A Delsarte–Yudin test of an eigenspace embedding of the Johnson graph J(9, 3) as a ground state of 1/r² on S²⁶

N = 84 classical particles lie on the unit sphere in ℝ²⁷, and r is the chord between two. The energy E sums 1/r² over all 3486 pairs, and E₀ is its minimum. The candidate is the vertices of the Johnson graph J(9, 3), which is distance-regular with intersection array {18, 10, 4; 1, 4, 9}, projected on the eigenspace 2 of its adjacency matrix and normalized.

Bounds are rounded outwards (lower ones down, upper ones up). Unlike other decimals, differences from a bound (also as percentages) use its printed value.

A vertex has 18, 45, 20 others at graph distances 1, 2, 3. The eigenvalue equation for the inner products t_i at distance i reads 18t₁ = 2, 1 + 7t₁ + 10t₂ = 2t₁, 4t₁ + 10t₂ + 4t₃ = 2t₂, so they are 1/9, −7/45, 1/5. Their squares sum to 28/9 over all vertices, which confirms the dimension 84/(28/9) = 27.

With t = x·y = 1 − r²/2, a pair has f(t) = 1/(2 − 2t). The zonal polynomials of S²⁶ are P₁ = t, P₂ = (27t² − 1)/26, P₃ = (29t³ − 3t)/26, P₄ = (899t⁴ − 174t² + 3)/728, P₅ = (1023t⁵ − 310t³ + 15t)/728, … Decimals are calculated from unrounded values, and then rounded.
t | partners n | f | P₂ | P₃ | P₄ | P₅
−7/45 | 45 | 45/104 | −1/75 | 1253/91125 | −0.00093954 | −0.0017303
1/9 | 18 | 9/16 | −1/39 | −107/9477 | 811/597051 | 3097/1791153
1/5 | 20 | 5/8 | 1/325 | −23/1625 | −197/56875 | 331/284375
So E/N = ½ Σ n f = 2189/104. The candidate's structure factors S_k = 1 + Σ n P_k are S₁ = 0, S₂ = 0, S₃ = 29812/26325, S₄ = 0.91290, S₅ = 0.97654, so it's a 2-design. Any configuration's S_k are sums of squares, and for h = Σ c_k P_k,
2E/N = 84c₀ − h(1) + Σ n (f − h) + Σ_(k≥1) c_k S_k.
A bound needs h ≤ f and c₁, c₂, … ≥ 0.

Interpolating f at its own −7/45, −7/45, 1/9, 1/9, 1/5, 1/5 gives Newton coefficients 45/104, 2025/5408, 18225/43264, 164025/346112, 0.592384, 0.74048, and h = 489767/940992 + 0.563094 P₁ + (92165/159744) P₂ + 0.639827 P₃ + 0.41308 P₄ + 0.52695 P₅. It proves E₀/N ≥ 20.239, and misses the candidate by (c₃S₃ + c₄S₄ + c₅S₅)/2 ≈ 0.81.

In an ideal 3-design, the 83 partners would have Σt = −1, Σt² = 19/9, Σt³ = −1. Gauss quadrature puts them at the roots of 252t² + 117t − 5, that is at −0.5037, 0.0394, with weights 7.86, 75.14. Let h touch f nearby. The divided differences of f at −1/2, −1/2, 0, 0 are
order 0: 1/3, 1/3, 1/2, 1/2
order 1: 2/9, 1/3, 1/2
order 2: 2/9, 1/3
order 3: 2/9
Newton's products expand as
t + 1/2 = 1/2 + P₁
(t + 1/2)² = 31/108 + P₁ + (26/27) P₂
(t + 1/2)²t = 1/27 + (41/116) P₁ + (26/27) P₂ + (26/29) P₃
So h = 251/486 + (91/174) P₁ + (104/243) P₂ + (52/261) P₃. The slack f − h = (2/9)(t + 1/2)²t²/(1 − t) is nonnegative on [−1, 1). Hence E₀/N ≥ (84c₀ − h(1))/2 = (84 × 251/486 − 5/3)/2, and
20.858 ≤ E₀/N ≤ 21.049.

These bounds differ by 0.191, which is 34% of the 0.567 saved over random positions. Of the slack, 6.5% comes from t = −7/45, 5.5% from t = 1/9, 28.6% from t = 1/5 and 59.4% from S₃. The candidate is not a ground state: numerical descent reaches a verified E/N ≤ 20.890, which is below the candidate's E/N by 0.158, or 83% of the gap. So 20.858 ≤ E₀/N ≤ 20.890.

Lower degrees give 20.50 (degree 1, contacts at −0.012) and 20.76 (degree 2, contacts at −1, 0.014).